Lower bounds from spin-reflection positivity for a 12-site piece of the triangular lattice in the attractive Hubbard model

The sites, with one orbital each, lie on a triangular grid:

 1   2
   3       4   5
 6   7   8   9  10
  11      12

The 18 nearest-neighbour bonds are 1–2–3, 4–5, 6–7–8–9–10, 1–3, 3–6, 3–7, 4–8, 4–9, 5–9, 5–10, 6–11, 7–11, 8–12 and 9–12. The Hamiltonian is H = −t Σ hᵢⱼ + U Σ nᵢ↑nᵢ↓, where hᵢⱼ = Σσ (c†ᵢσ cⱼσ + h.c.) hops along a bond. Here t = −1 and U = −6, so energies are in units of |t|.

E(N) is the lowest energy of this finite lattice model with N electrons. We certify E(12) and its even neighbours.

Bounds are rounded outwards (lower ones down, upper ones up), unless marked ≈. Differences and percentages come from the printed numbers, and errors marked < are rounded up.

Every multiplet of 12 electrons has a state with six of each spin. Its amplitudes form a 924×924 matrix W, indexed by the up and down occupations a and b. H acts as L(W) = TW + WT + D∘W, where T is the one-body operator for six spinless fermions, ∘ multiplies entries and D(a, b) = −6a·b. So D is minus a Gram matrix.

Replacing a Hermitian W by |W| can't raise that term and changes no other, so some lowest state has W₀ ⪰ 0 (Lieb). If W ≻ 0 and L(W) ⪰ eW, then E(12) tr(W₀W) = tr(W₀L(W)) ≥ e tr(W₀W). This matrix form of Barta's bound needs only 924×924 factorizations for 853,776 amplitudes. The one-electron levels are −2.139, −1.769, −1.607, −1.213, −1, −0.649, −0.472, 0.120, 1, 1.567, 2.818 and 3.344. W = 1 has L(W) = 2T − 36, so the lowest six give e ≈ 2×(−8.377) − 36 = −52.754. The best determinant found gives −40.81200 and a converged Lanczos vector −42.61923. Errors below are measured from the latter, as shares of the correlation energy between the two, 1.80723.

The matrix exp(−βT) is a number-projected BCS state, and multiplying its entries by exp(−gD), a Gutzwiller factor, keeps it positive. With tr W² = 1 and δ = 10⁻⁷ added to the diagonal, the largest e and the Rayleigh quotient bracket E(12) (a dash is below −100):

β | g = 0 | g = 0.05 | g = 0.1 | g = 0.2 | g = 0.3
0.15 | [−47.0, −40.3] | [−48.2, −39.5] | [−49.2, −38.7] | [−50.7, −37.6] | [−51.6, −36.9]
0.3 | [−47.8, −41.78] | [−45.1, −41.4] | [−46.5, −40.6] | [−48.9, −38.9] | [−50.4, −37.7]
0.4 | [−68, −41.74] | [−43.9, −41.91] | [−45.2, −41.3] | [−47.9, −39.6] | [−49.8, −38.2]
0.7 | [–, −40.2] | [−61, −41.85] | [−44.0, −42.25] | [−45.9, −41.0] | [−48.4, −39.2]
1.5 | [–, −37.6] | [−89, −40.3] | [−55, −41.86] | [−46.7, −41.86] | [−47.3, −40.1]
3 | [–, −36.5] | [–, −39.4] | [−72, −41.2] | [−72, −41.84] | [−72, −40.3]

The best lower bound here, at β = 0.4 and g = 0.05, errs by 71%, and the best upper bound, at β = 0.7 and g = 0.1, by 20%. Lanczos vectors grown from W = 1 needn't be positive, so δ is tuned for their lower bounds.

steps | least eigenvalue of W | δ | E(12) ≥ | error | E(12) ≤ | error
4 | −0.01 | 0.03 | −45.31 | 149% | −41.806 | 45%
8 | −0.006 | 0.03 | −45.73 | 172% | −42.388 | 13%
12 | −0.01 | 0.1 | −47.41 | 265% | −42.539 | 4.4%
16 | −0.004 | 0.03 | −47.58 | 274% | −42.601 | 1.0%
24 | −8×10⁻⁴ | 0.003 | −47.04 | 245% | −42.6181 | 0.063%
32 | −10⁻⁴ | 0.003 | −46.91 | 237% | −42.61916 | 0.0039%
48 | 2×10⁻⁷ | 3×10⁻⁵ | −44.02 | 78% | −42.61923 | <0.0006%

After 144 Lanczos steps, W's eigenvalues begin 0.496, 0.332, 0.256, 0.209 and 0.193, and one of the 924 is below 10⁻⁷. With δ = 10⁻¹⁰ it proves −42.61925 ≤ E(12) ≤ −42.61923, in 17 s. Other sectors go the same way.

N | size of W | free electrons | E(N) ≥ | E(N) ≤ | E(N) − E(N − 2)
6 | 220 | −11.030 | −22.2961 | −22.2960 | –
8 | 495 | −13.456 | −29.2673 | −29.2672 | [−6.9713, −6.9711]
10 | 792 | −15.456 | −36.0131 | −36.0130 | [−6.7459, −6.7457]
12 | 924 | −16.754 | −42.6193 | −42.6192 | [−6.6063, −6.6061]
14 | 792 | −17.698 | −48.9535 | −48.9534 | [−6.3343, −6.3341]
16 | 495 | −17.458 | −54.9882 | −54.9881 | [−6.0348, −6.0346]

So at N = 12 the next pair costs 0.2718 to 0.2722 more than the last, against 0.354 for free electrons.